The Neumann gap of a hexomino

A · B ·
C D E F

With ∂ψ/∂n = 0 on the boundary of these 6 unit squares, the continuum −∇² has λ₁ = 0. Bound λ₂. Does the Payne–Weinberger bound for convex regions survive?

Bounds are rounded outwards (lower ones down, upper ones up). Widths and ratios come from the printed bounds.

Let m be the mean of ψ on a square. Over adjacent pairs, Σ(m − m′)² ≤ ∫|∇ψ|², and the variance within the squares is at most ∫|∇ψ|²/π². Adding the variances between and within them gives 1/λ₂ ≤ 1/a + 1/π², where a is the gap of the squares' graph Laplacian.

The graph is a tree. Join every pair of squares by its path. By Cauchy–Schwarz, 6/a is at most the largest total length of the paths through one link.

link | smaller side | sizes | each side's summed distances to it | total length
DE | ACD | 3, 3 | 3, 2 | 3×3 + 3×3 + 3×2 = 24
CD | AC | 2, 4 | 1, 5 | 2×4 + 4×1 + 2×5 = 22
AC | A | 1, 5 | 0, 9 | 5 + 9 = 14
BE | B | 1, 5 | 0, 7 | 5 + 7 = 12
EF | F | 1, 5 | 0, 7 | 5 + 7 = 12

So a ≥ 1/4 and λ₂ ≥ 0.243. The Laplacian has the diagonal (1, 1, 2, 2, 3, 1). With 0.324 taken off it, the pivots are 0.676, 0.676, 0.197, −3.41, 1.49, 0.0049. Only D's is negative, so a > 0.324 and λ₂ ≥ 0.313. From above, try a bilinear ψ with these corner values:

 22  23 −15 −13   ·
 20  15  −7 −15 −20
 18  11  −3 −16 −19

Summed from A to F, ∫|∇ψ|² = (210 + 208 + 274 + 2008 + 700 + 100)/6 = 1750/3, ∫ψ² = (14496 + 5704 + 9352 + 1564 + 4126 + 11074)/36 = 11579/9 and ∫ψ = −1/4. Without its mean, ψ gives λ₂ ≤ 0.454. On triangles of diameter h, Crouzeix–Raviart elements with Liu's correction, and conforming linear ones, give these lower and upper bounds:

h | edges | lower | upper | width/upper | time
1 | 43 | 0.356 | 0.460 | 23% | 6 ms
1/2 | 158 | 0.382 | 0.422 | 9.5% | 10 ms
1/4 | 604 | 0.393 | 0.409 | 3.9% | 20 ms
1/8 | 2360 | 0.3979 | 0.4039 | 1.5% | 90 ms (also bounding λ₃ to λ₆)

The farthest corners are 4 apart across and 2 in height. For a convex region, Payne and Weinberger would give λ₂ ≥ π²/20 = 0.493. Here that is false: it is 1.22 times the upper bound 0.4039, and the bilinear trial state already refutes it.